Cutting a C₂₀H₁₂ dianion with two pentagons and three hexagons into fragments: lower bounds in the Hubbard model

The neutral parent is C₂₀H₁₂, with the SMILES C1=C2C=C3C(=C2C2=CC=CC=C12)C=CC1=CC=CC=C31. Its 20 carbons, numbered in that order, have one π orbital each, and the 24 bonds are 1–2–…–12, 13–14–…–20, 1–12, 2–6, 4–20, 5–13, 7–12 and 15–20. The Hamiltonian is H = −t Σ hᵢⱼ + U Σ nᵢ↑nᵢ↓, where hᵢⱼ = Σσ (c†ᵢσ cⱼσ + h.c.) hops along a bond. Here t = 1 and U = 8, so energies are in units of t.

We bound E₀, the lowest energy of this finite lattice model with 22 π electrons, using interacting pieces of at most six atoms.

Bounds are rounded outwards (lower ones down, upper ones up). Gaps and percentages come from the printed numbers.

From above, the best determinant found, which breaks spin symmetry with |n↑ − n↓| up to 0.94, gives 7.992 and a matrix-product state of bond dimension 300 gives E₀ ≤ 4.724, with a hopping energy of −17.1. For a lower bound, put xᵢ = nᵢ − 1 and qᵢ = xᵢ²/2. Since Σxᵢ = 2, the on-site terms equal 8Σqᵢ + 8, and any multiple μ(Σxᵢ − 2) can be subtracted. If H is cut into pieces, E₀ is at least the sum of their lowest eigenvalues, each taken over all electron numbers N and spins S (Anderson's bound).

Start with the pentagons and hexagons. Each term is shared equally among those of the five pieces that contain it. Here μ = 2.4, which leaves a constant of 12.8. Like pieces share a row.

piece | how many | N, S | energy ≥
−(h₁₂ + h₁,₁₂ + h₆₇) − 0.5(h₂₆ + h₇,₁₂) + 8q₁ + 4(q₂ + q₆ + q₇ + q₁₂) − 2.4x₁ − 1.2(x₂ + x₆ + x₇ + x₁₂) | 2 | 6, 0 | −2.148
−0.5(h₄₅ + h₁₅,₂₀) − (h₄,₂₀ + h₅,₁₃ + h₁₃,₁₄ + h₁₄,₁₅) + 4(q₄ + q₅ + q₁₅ + q₂₀) + 8(q₁₃ + q₁₄) − 1.2(x₄ + x₅ + x₁₅ + x₂₀) − 2.4(x₁₃ + x₁₄) | 1 | 6, 0 | −2.403
−(h₇₈ + h₈₉ + h₉,₁₀ + h₁₀,₁₁ + h₁₁,₁₂) − 0.5h₇,₁₂ + 4(q₇ + q₁₂) + 8(q₈ + q₉ + q₁₀ + q₁₁) − 1.2(x₇ + x₁₂) − 2.4(x₈ + x₉ + x₁₀ + x₁₁) | 2 | 6, 0 | −2.174

So E₀ ≥ 12.8 − 2×2.148 − 2.403 − 2×2.174 = 1.753. The pieces' ground states disagree: ⟨h₄₅⟩ is 0.34 in {4, 5, 13, 14, 15, 20} but 0.82 in {2, 3, 4, 5, 6} (the trial state has 0.63), and ⟨q₁₂⟩ is 0.056 in {7, 8, 9, 10, 11, 12} but 0.162 in {1, 2, 6, 7, 12} (the trial state has 0.119). Moving a little of a term to the piece where it contributes the higher energy raises the sum.

The next table tunes the shares, then adds a free-electron piece that spans the whole graph (its minimum is −Σ|one-electron levels|), and then lets overlapping pieces trade terms Sᵢ·Sⱼ, xᵢxⱼ and longer hops that cancel in the sum. Each entry has its own tuned μ.

pieces | how many | atoms in each | equal | tuned | free piece | trades | gap/hopping energy | seconds
bonds | 24 | 2 | −7.51 | −7.34 | −4.91 | −4.91 | 56% | 2.4
stars (an atom and its neighbours) | 20 | 3–4 | 0.46 | 1.79 | 1.79 | 1.82 | 17% | 4.1
connected triples | 36 | 3 | −1.19 | −0.32 | −0.32 | −0.02 | 28% | 8.3
pentagons and hexagons | 5 | 5–6 | 1.90 | 2.13 | 2.13 | 2.17 | 15% | 8.7
connected sets of four | 63 | 4 | −0.55 | 2.21 | 2.21 | 2.34 | 14% | 200
bonds with all their neighbours | 24 | 4–6 | 0.95 | 2.77 | 2.77 | 3.02 | 10% | 64

For the bonds with all their neighbours, the three steps remove 48%, 0% and 7% of the equal shares' gap. The connected sets of four end above the pentagons and hexagons, although the latter have up to six atoms.

Here is a whole certificate on the pentagons and hexagons, with the shares from the column “tuned” rounded. Here μ = 2.4, which leaves a constant of 12.8. A piece's slack is its mean in the trial state less its bound.

piece | copies | N, S | energy ≥ | slack
−(h₁₂ + h₁,₁₂ + h₆₇) − 0.5h₂₆ − 0.3h₇,₁₂ + 8q₁ + 4(q₂ + q₆) + 4.2q₇ + 3.9q₁₂ − 2.4x₁ − 1.2(x₂ + x₆) − 1.1x₇ − 0.9x₁₂ | 1 | 6, 0 | −1.908 | 0.662
−(h₂₃ + h₃₄ + h₅₆) − 0.5h₂₆ − 0.4h₄₅ + 4(q₂ + q₆) + 8q₃ + 3.9q₄ + 4.3q₅ − 1.2(x₂ + x₆) − 2.4x₃ − 0.6x₄ − x₅ | 1 | 6, 0 | −1.904 | 0.768
−0.6(h₄₅ + h₁₅,₂₀) − (h₄,₂₀ + h₅,₁₃ + h₁₃,₁₄ + h₁₄,₁₅) + 4.1q₄ + 3.7q₅ + 8(q₁₃ + q₁₄) + 4.2q₁₅ + 5q₂₀ − 1.8x₄ − 1.4x₅ − 2.4(x₁₃ + x₁₄) − 1.1x₁₅ − 1.2x₂₀ | 1 | 6, 0 | −2.408 | 0.637
−(h₇₈ + h₈₉ + h₉,₁₀ + h₁₀,₁₁ + h₁₁,₁₂) − 0.7h₇,₁₂ + 3.8q₇ + 8(q₈ + q₉ + q₁₀ + q₁₁) + 4.1q₁₂ − 1.3x₇ − 2.4(x₈ + x₉ + x₁₀ + x₁₁) − 1.5x₁₂ | 1 | 6, 0 | −2.277 | 0.259
−(h₁₅,₁₆ + h₁₆,₁₇ + h₁₇,₁₈ + h₁₈,₁₉ + h₁₉,₂₀) − 0.4h₁₅,₂₀ + 3.8q₁₅ + 8(q₁₆ + q₁₇ + q₁₈ + q₁₉) + 3q₂₀ − 1.3x₁₅ − 2.4(x₁₆ + x₁₇ + x₁₈ + x₁₉) − 1.2x₂₀ | 1 | 6, 0 | −2.202 | 0.296

So E₀ ≥ 12.8 − 1.908 − 1.904 − 2.408 − 2.277 − 2.202 = 2.101. The slacks add up to 2.622, which is this certificate's gap up to rounding, and 29% of that lies in the piece on {2, 3, 4, 5, 6}. The best entry in the table of all the cuts gives 3.02 ≤ E₀ ≤ 4.724.